Local energies of the spin-1 Ising trimerized chain with a field along x

Each cell n ∈ ℤ has spins aₙ, bₙ and cₙ of length 1 (ħ = 1), and

H = Σₙ [aᶻₙbᶻₙ + bᶻₙcᶻₙ + 0.5 cᶻₙaᶻₙ₊₁ − 1.5 (aˣₙ + bˣₙ + cˣₙ)].

Bound the ground-state energy per cell, e, by Barta's inequality with Jastrow functions.

Bounds are rounded outwards (lower ones down, upper ones and ⟨H⟩ up), but a fraction's decimal after ≈ is rounded to the nearest. Gaps come from the printed bounds.

No off-diagonal element in the z basis is positive. The ground state is then nonnegative, so for any ψ > 0, e is an average of the local energy Hψ/ψ per cell over configurations, and at least its minimum. For spins of length s and z component m, put ψ = φ Π √binomial(2s, s + m). A step from m to m ± 1 then contributes s ∓ m in place of a square root. A pattern lists the sites in the order a₁, b₁, c₁, a₂, … and repeats. In patterns, +, 0 and − are m = 1, 0 and −1.

For φ = 1 the local energy is −2 on +++, −3.5 on ++0, −5 on ++−, −4 on +0+, −6 on +−+, −5.5 on +−0 and −7 on +−+−+−, and a search of all patterns finds nothing lower than −7.

For φ = Πₙ u^((aᶻₙ)² + (bᶻₙ)² + (cᶻₙ)²), lowering aᶻₙ multiplies φ by u^(−2aᶻₙ + 1); lowering bᶻₙ, by u^(−2bᶻₙ + 1); lowering cᶻₙ, by u^(−2cᶻₙ + 1) (with the values before the move).

pattern | local energy | at u = 13/10
+++ | 2.5 − 4.5u⁻¹ | −0.9615
++0 | 1 − 3u⁻¹ − 1.5u | −3.2577
++− | −0.5 − 4.5u⁻¹ | −3.9615
+0+ | 0.5 − 3u⁻¹ − 1.5u | −3.7577
+−0 | −1 − 3u⁻¹ − 1.5u | −5.2577
000 | −4.5u | −5.8500
+−+−+− | −2.5 − 4.5u⁻¹ | −5.9615

Each piece of the local energy depends on at most two consecutive spins, so a configuration is a path through overlapping words, and the lowest is a cycle. The table shows a few, including the lowest from a search of them all, the pattern +−+−+−, so e ≥ −155/26 ≈ −5.9615.

For φ = Πₙ u^((aᶻₙ)² + (cᶻₙ)²) v^(aᶻₙbᶻₙ + bᶻₙcᶻₙ) w^((bᶻₙ)²) t^(cᶻₙaᶻₙ₊₁), lowering aᶻₙ multiplies φ by u^(−2aᶻₙ + 1) v^(−bᶻₙ) t^(−cᶻₙ₋₁); lowering bᶻₙ, by v^(−aᶻₙ − cᶻₙ) w^(−2bᶻₙ + 1); lowering cᶻₙ, by u^(−2cᶻₙ + 1) v^(−bᶻₙ) t^(−aᶻₙ₊₁).

pattern | local energy | at u = 14/13, v = 11/15, w = 10/9, t = 9/11
+++ | 2.5 − 3u⁻¹v⁻¹t⁻¹ − 1.5v⁻²w⁻¹ | −4.6532
++0 | 1 − 1.5(u⁻¹v⁻¹ + v⁻¹w⁻¹) − 0.75(uv⁻¹t⁻¹ + uvt) | −4.5710
++− | −0.5 − 1.5(u⁻¹v⁻¹t + u⁻¹vt + w⁻¹) | −4.2397
+0+ | 0.5 − 3u⁻¹t⁻¹ − 0.75(v⁻²w + v²w) | −4.9025
000 | −1.5w − 3u | −4.8974
+0+0+0 | −1.5u⁻¹ − 0.375(v⁻²w + v²w) − 0.75(w⁻¹ + uv⁻¹t⁻¹ + uvt) | −4.8975
+−+0+0 | −1 − 1.5u⁻¹v − 0.75(w⁻¹ + v²w⁻¹ + uv⁻¹t⁻¹ + uvt) | −4.8902

With words of three spins, the search finds no cycle below the pattern +0+, so e ≥ −4.9025.

A matrix-product state of bond dimension 16 gives e ≤ −4.7207. Each row below optimizes one factor for every product of z components of its type and of even degree. Distances count places in the order above. The factors printed above were simplified, so a row of the same type can do better. A gap is the distance to −4.7207 as a fraction of |e| ≈ 4.7207.

products | factors | e ≥ | gap | some lowest patterns | ⟨H⟩ in ψ | time
one site | 3 | −5.921 | 25% | 000, +−+−+− | −4.335 | 0.01 s
pairs, distance ≤ 1 | 6 | −4.897 | 3.7% | +0+, 000, −0− | −4.708 | 0.01 s
pairs, distance ≤ 2 | 9 | −4.822 | 2.1% | 000, +0+−0−, +00−00 | −4.7159 | 0.06 s
pairs, distance ≤ 3 | 12 | −4.773 | 1.1% | +0+, 0−0−0−, ++−+0+−+++−+ | −4.72009 | 0.1 s
pairs, distance ≤ 4 | 15 | −4.766 | 0.96% | +−0, 0+−, 0−+ | not computed | 0.8 s
degree ≤ 4, distance ≤ 1 | 9 | −4.888 | 3.5% | +++, +0+, 000 | −4.7110 | 0.03 s
degree ≤ 4, distance ≤ 2 | 24 | −4.771 | 1.1% | 000, +++−−−, ++−−−+ | −4.71985 | 0.3 s

So local energies and that state give −4.766 ≤ e ≤ −4.7207. The lower bound comes from the optimized factors of the row “pairs, distance ≤ 4”, by a separate certificate that is not printed. For comparison, locally translation-invariant density matrices on four spins give e ≥ −4.754 (0.07 s), a gap of 0.0333, which is 1.4 times narrower than the 0.0453 of local energies. Altogether, with those density matrices, −4.754 ≤ e ≤ −4.7207.